Temple's bound with a proved gap for 1,8-naphthyridine in the Hubbard model

The molecule is C₈H₆N₂, with the SMILES c1cnc2ncccc2c1. Its 10 heavy atoms, numbered in that order, have one π orbital each, and the 11 bonds are 1–2–…–10, 1–10 and 4–9. The Hamiltonian is H = −t Σ hᵢⱼ + Σ εᵢnᵢ + U Σ nᵢ↑nᵢ↓, where hᵢⱼ = Σσ (c†ᵢσ cⱼσ + h.c.) hops along a bond. Here t = 1 and U = 0.5, so energies are in units of t. The site energy εᵢ is −0.5 on nitrogens 3 and 5, and 0 elsewhere.

With 10 π electrons and total spin 0, this finite lattice model has 19,404 multiplets, with energies E₀ ≤ E₁ ≤ …. We bound E₀ from both sides, using only products of the Hamiltonian with vectors.

Bounds are rounded outwards: lower ones (including Temple's ρ) down, and upper ones (the mean energies) up. Differences and percentages come from the printed numbers.

Temple's inequality says that a state with mean energy m and variance σ² gives E₀ ≥ m − σ²/(ρ − m), provided that m < ρ ≤ E₁. It follows from ⟨(H − E₀)(H − ρ)⟩ ≥ 0. A Ritz value for E₁ is an upper bound, so it can't serve as ρ. But the repulsion is positive, so no level Eⱼ falls as U grows, with the site energies held fixed, and at U = 0 all are known. The Hückel levels are −2.4165, −1.7119, −1.4585, −1, −0.8124, 0.4596, 1, 1.1452, 1.5647 and 2.2298. Listing their occupations from the lowest up, the free singlets begin:

level | occupations | energy
E₀ | 22222 | −14.7986
E₁ | 222211 | −13.5266
E₂ | 222121 | −13.3390
E₃ | 2222101 | −12.9862
E₄ | 221221 | −12.8805
E₅ | 22221001 | −12.8410

The free E₁ gives ρ = −13.527, but at U = 0.5 the best trial state has m = −13.5720177, which leaves little room. So start from E₃ ≥ −12.987 and raise U in steps, with the start and the steps planned from the numerical low spectrum up to the final U. Eⱼ ≥ x means that at most j levels lie below x, so finding i of them in a window under x leaves at most j − i below the window, there and at all larger U. Residuals verify each value to 10⁻⁴ (0.08 s in all, without the planning).

U | known | eigenvalues found below that | conclusion
0.1 | E₃ ≥ −12.987 | −13.0791 | E₂ ≥ −13.080
0.15 | E₂ ≥ −13.080 | −13.1338 | E₁ ≥ −13.134

So ρ = −13.134 is valid at U = 0.5, whereas such a chain from E₂ is estimated to end near −13.40. The trial states are Lanczos vectors grown from the free ground singlet, which has Σ⟨nᵢ↑nᵢ↓⟩ = 2×0.256 + 2×0.195 + 2×0.376 + 0.208 + 2×0.212 + 0.252 = 2.538, and so m ≈ −14.7986 + 0.5×2.538. The tridiagonal matrix begins with −13.53, −7.97, −7.39, −5.12, −5.08 on its diagonal and 0.46, 1.57, 2.93, 3.96 beside it. Lehmann's bound is Temple's for the vector of the same Krylov space that makes it highest. Widths are shares of the 0.0430 that m gains in all.

Lanczos steps | m ≥ E₀ | σ² | ρ − m | Temple | width | Lehmann | width
0 | −13.529 | 0.215 | 0.395 | −14.08 | 1281% | −14.08 | 1281%
1 | −13.5681 | 0.0167 | 0.4341 | −13.607 | 90% | −13.604 | 83%
2 | −13.5710 | 0.00435 | 0.4370 | −13.5810 | 23% | −13.5787 | 18%
3 | −13.5716 | 0.00141 | 0.4376 | −13.5749 | 7.7% | −13.5739 | 5.3%
4 | −13.57186 | 0.000664 | 0.43786 | −13.5734 | 3.6% | −13.57272 | 2.0%
6 | −13.5719911 | 0.0001353 | 0.4379911 | −13.57231 | 0.74% | −13.57216 | 0.39%
8 | −13.572013 | 0.000030 | 0.438013 | −13.572082 | 0.16% | −13.572048 | 0.081%
10 | −13.5720177 | 0.0000042 | 0.4380177 | −13.572028 | 0.024% | −13.572024 | 0.015%

Taking E₀ ≈ −13.5720177, after one step the upper bound is off by 0.0039 and Temple's by 0.035. The inequality allows the admixed states to sit at ρ, 0.438 above E₀, while their typical excitation energy σ²/(m − E₀) is 0.0167/0.0039 ≈ 4.3. The numerical E₁ ≈ −12.245 in place of ρ would narrow Temple's last bracket by a factor of 3.03. Temple's last bound is −13.572028, and Lehmann's best gives −13.572024 ≤ E₀ ≤ −13.5720177. This singlet is nondegenerate, with the next at least 0.4380177 higher.